Glauber dynamics of the Ising ferromagnet on the breathing kagome lattice

Every site of the breathing kagome lattice (each site has 2 up-triangle bonds and 2 down-triangle bonds) has a spin + or −. A configuration's weight has a factor 4 per up-triangle bond with equal spins and 6/5 per down-triangle bond with equal spins. At rate 1 each site is redrawn given the rest. Bound the generator's least nonzero decay rate Δ, for all large periodic systems whose sides are multiples of 6 cells.

All bounds and ranges are rounded outwards (lower limits down, upper ones up). The percentage width comes from the printed bounds.

Dobrushin's bound. A one-site difference between two coupled copies heals at rate 1. It spreads to a neighbour no faster than its influence, the total variation by which it changes that neighbour's law. So Δ ≥ 1 − Σ influence. Throughout, outside neighbours are treated as independent, even if shared or adjacent, which only adds cases. A site's law, as one neighbour (the partner) changes, with one row for each value of its odds:
other neighbours | odds +:− without the partner | P(+) if the partner is +, − | influence (decimals rounded up)
up-triangle bond:
up-triangle +, down-triangle ++ | 144:25 | 576/601, 36/61 | 0.3683
up-triangle +, down-triangle +− | 4:1 | 16/17, 1/2 | 15/34
up-triangle +, down-triangle −− | 25:9 | 100/109, 25/61 | 3375/6649
up-triangle −, down-triangle ++ | 9:25 | 36/61, 9/109 | 3375/6649
up-triangle −, down-triangle +− | 1:4 | 1/2, 1/17 | 15/34
up-triangle −, down-triangle −− | 25:144 | 25/61, 25/601 | 0.3683
down-triangle bond:
up-triangle ++, down-triangle + | 96:5 | 576/601, 16/17 | 176/10217
up-triangle ++, down-triangle − | 40:3 | 16/17, 100/109 | 44/1853
up-triangle +−, down-triangle + | 6:5 | 36/61, 1/2 | 11/122
up-triangle +−, down-triangle − | 5:6 | 1/2, 25/61 | 11/122
up-triangle −−, down-triangle + | 3:40 | 9/109, 1/17 | 44/1853
up-triangle −−, down-triangle − | 5:96 | 1/17, 25/601 | 176/10217
With the largest influences rounded up, 1 − (2·0.5076 + 2·11/122) is about −0.20, so it fails.

Pairs. Minus the generator is a sum H of projectors hₓ = 1 − (conditional average over site x), which commute unless adjacent, so H² ≥ H + Σ{h,h′} over bonds. Also {h,h′} ≥ −c(h + h′), with c the two sites' maximal correlation given the rest. The largest distinct values:
bond | their odds without each other | joint weights | c²
up-triangle | 25:9, 25:9 | [[2500,225], [225,324]] | 759375²/(2725·549·2725·549) = 0.25765
down-triangle | 6:5, 6:5 | [[36,25], [25,25]] | 275²/(61·50·61·50) = 121/14884
So the largest c on each bond equals the largest influence, and this gains nothing on Dobrushin.

Clusters. A semidefinite program shares the products in H² among the bonds and the connected sets of k sites, so that each set's Σb{h,h′} + Σah is ≥ 0 for every boundary. Then Δ ≥ 1 − Σa, summed over the sets that contain a site.
k | shapes | boundary cases | Δ ≥ (each a constant) | Δ ≥ (each a depends on the neighbours) | unknowns in the latter | seconds
2 | 2 | 42 | fails (≈ −0.20) | fails (≈ −0.052) | 24 | 0.07
3 | 3 | 206 | fails (≈ −0.042) | 0.0418 | 87 | 0.7
4 | 4 | 786 | 0.0189 | 0.0534 | 168 | 13
Without the positive products of non-neighbours, k = 4 gives 0.0463.

Upper bound. Δ ≤ ⟨H²⟩/⟨H⟩ for any test function. Take Σεₓuₓ, with u = 1, −1 on +, − and ε of one sign. With dₓ = hₓuₓ, the ratio is 1 + 2Σ_bonds Re(ε*ε′)⟨dd′⟩/Σ_sites |ε|²⟨d²⟩. Each average lies between its extremes over all boundary conditions of a surrounding patch:
patch | ⟨d²⟩ | ⟨dd′⟩ up-triangle | ⟨dd′⟩ down-triangle | Δ ≤
7 sites (0.01 s) | 0.273 to 0.319 | −0.138 to −0.117 | −0.00865 to −0.00734 | 0.221
10 sites (0.02 s) | 0.275 to 0.317 | −0.137 to −0.118 | −0.00865 to −0.00738 | 0.209
14 sites (0.04 s) | 0.29 to 0.305 | −0.136 to −0.123 | −0.0086 to −0.00748 | 0.145
20 sites (1 s) | 0.295 to 0.303 | −0.134 to −0.128 | −0.00843 to −0.00797 | 0.103
Per cell, the last is 1 + (−6·0.128 − 6·0.00797)/(3·0.303). So 0.0534 ≤ Δ ≤ 0.103, a width of 48% of the upper bound.